Zero-point energy of ⁷⁵As³⁵Cl from local energies

The ³Σ⁻ state of ⁷⁵As³⁵Cl, not rotating and with electron spin ignored, is modelled in cm⁻¹ on the whole line by

H = −1.591 d²/dx² + V, V = 28640y² + 300y³ + 1900y⁴, y = 1 − e⁻ˣ < 1.

Here x = 1.5(r − 2.165) for a bond length r in Å, and the reduced mass 23.841 u gives the kinetic coefficient K = 1.591. V was fitted to CCSD(T)/def2-TZVPP energies from 1.96 to 2.48 Å (rms error 1 cm⁻¹ about its unrounded minimum) and made to keep a single well outside that range; the rounded numbers define H.

Enclose the lowest eigenvalue E₀, and test the spectroscopic formulas for ⁷⁵As³⁵Cl against it. All claims are about this model, not about experiment.

Bounds, including any figure marked "at least", are rounded outwards (lower ones down, upper ones up). Slacks and percentages come from the printed numbers.

Expanding, V = 28640(x² − 0.9895x³ + 0.634x⁴ + …). Perturbation theory then gives levels Y₀₀ + ωₑ(v + ½) − ωₑxₑ(v + ½)², with ωₑ = 2√(1.591·28640) = 426.925005, ωₑxₑ = 1.408007 and Dunham's constant Y₀₀ = 0.037459.

A Morse curve D(y − η)² has levels (2v + 1)√(KD)(1 − η) − K(v + ½)². With D = 28643 and η = −2.1×10⁻⁵, V minus that curve is about −1.263×10⁻⁵ − 1.203y − 3y² + 300y³ + 1900y⁴, which is at least −0.031 (lowest at y = 0.035). So

E₀ ≥ √(1.591·28643)·1.000021 − 1.591/4 − 0.031 ≥ 213.049.

For A = d/dx + W(y), H = K A†A + U with U = V − KW² + K(1 − y)dW/dy, so E₀ ≥ min U. A linear W repeats the Morse comparison. A term wy² in W would cancel the 300y³ at w ≈ 0.703, and keeps U bounded below for |w| < √(1900/1.591) = 34.6. Take

W = −0.49477 + 134.2y + 0.7y²,
U ≈ 213.1227 − 0.005938y − 14.46y² + 1.083y³ + 1899y⁴.

U has minima 213.0953 at y = −0.062 and 213.0951 at y = 0.062, so E₀ ≥ 213.095. That removes 47% of the Morse bound's slack. It is still 0.053 under the best upper bound below, 213.1477068. In an uncertified grid solution the discarded K⟨A†A⟩ accounts for 3.6×10⁻⁵ cm⁻¹, and the rest is the mean of U above the bound.

From above, take φ = exp(−133.81x − 134.3e⁻ˣ). Integrating by parts, 268.6⟨yⁿ⁺¹⟩ = (0.98 − n)⟨yⁿ⟩ + n⟨yⁿ⁻¹⟩, so ⟨y⟩ = 0.003649, ⟨y²⟩ = 0.003722736519, ⟨y³⟩ = 1.3030×10⁻⁵ and ⟨y⁴⟩ = 4.14813×10⁻⁵. The kinetic energy is 1.591·133.81/2, and

E₀ ≤ ⟨H⟩ ≈ 106.4458550 + 106.6191739 + 0.0039091 + 0.0788146, at most 213.147753.

The local energy Hφ/φ ≈ 213.289 − 4.273y − 56.06y² + 300y³ + 1900y⁴ has variance σ² = 0.047492. Also V ≥ 28700(y + 7×10⁻⁵)² − 1, which puts E₁ above 636.5. Temple's inequality, E₀ ≥ ⟨H⟩ − σ²/(E₁ − ⟨H⟩), then lowers ⟨H⟩ by 0.047492/(636.5 − 213.147753) ≈ 0.0001122, to E₀ ≥ 213.147640.

Now multiply φ by a polynomial F(y). Any positive ψ gives Barta's bound E₀ ≥ min Hψ/ψ, which is the factorization with W = −ψ′/ψ; a linear program chooses F for it. Temple's bound uses the F of lowest energy (Ritz's). Each slack is the distance below 213.1477068, relative to the anharmonic shift |E₀ − ωₑ/2| = 0.315.

degree ≤ | Barta | slack | Temple | slack | Ritz (upper) | time
0 | 212.48 | 212% | 213.147640 | 0.021% | 213.147753 | 200 ms
2 | 213.065 | 26% | 213.147654 | 0.017% | 213.147732 | 300 ms
4 | 213.088 | 19% | 213.1477059 | 0.00029% | 213.1477069 | 400 ms
6 | 213.1459 | 0.57% | 213.1477067 | 3.2×10⁻⁵% | 213.1477068 | 700 ms
8 | 213.147667 | 0.013% | 213.1477067 | 3.2×10⁻⁵% | 213.1477068 | 2.2 s

Barta's certificate for degree ≤ 6 is F = 1 + 0.0050265y + 0.04507y² − 0.1936y³ − 1.264y⁴ − 0.874y⁵ + 1.29y⁶. Its local energy dips to 213.14598 at y = −0.119, 213.14598 at y = −0.010 and 213.14597 at y = 0.092, while φ has an rms width of 0.061 in y. Sturm's theorem shows that neither F nor (H − 213.1459)(Fφ)/φ has a root with y ≤ 1.

Barta's bound passes Temple's for φ alone at degree 8. For ⁷⁵As³⁵Cl the best enclosure is 213.1477067 ≤ E₀ ≤ 213.1477068 cm⁻¹. Hence ωₑ/2 = 213.463 is too high by at least 0.31, ωₑ/2 − ωₑxₑ/4 = 213.1105 is too low by at least 0.037 and ωₑ/2 − ωₑxₑ/4 + Y₀₀ = 213.147960 is too high by at least 0.00025.

Gaps and ratios use the printed bounds unless stated. Intermediate decimals and uncertified values are each rounded from full precision. The final lower bound is the table's at degree 6, and the worked certificates are lower rungs.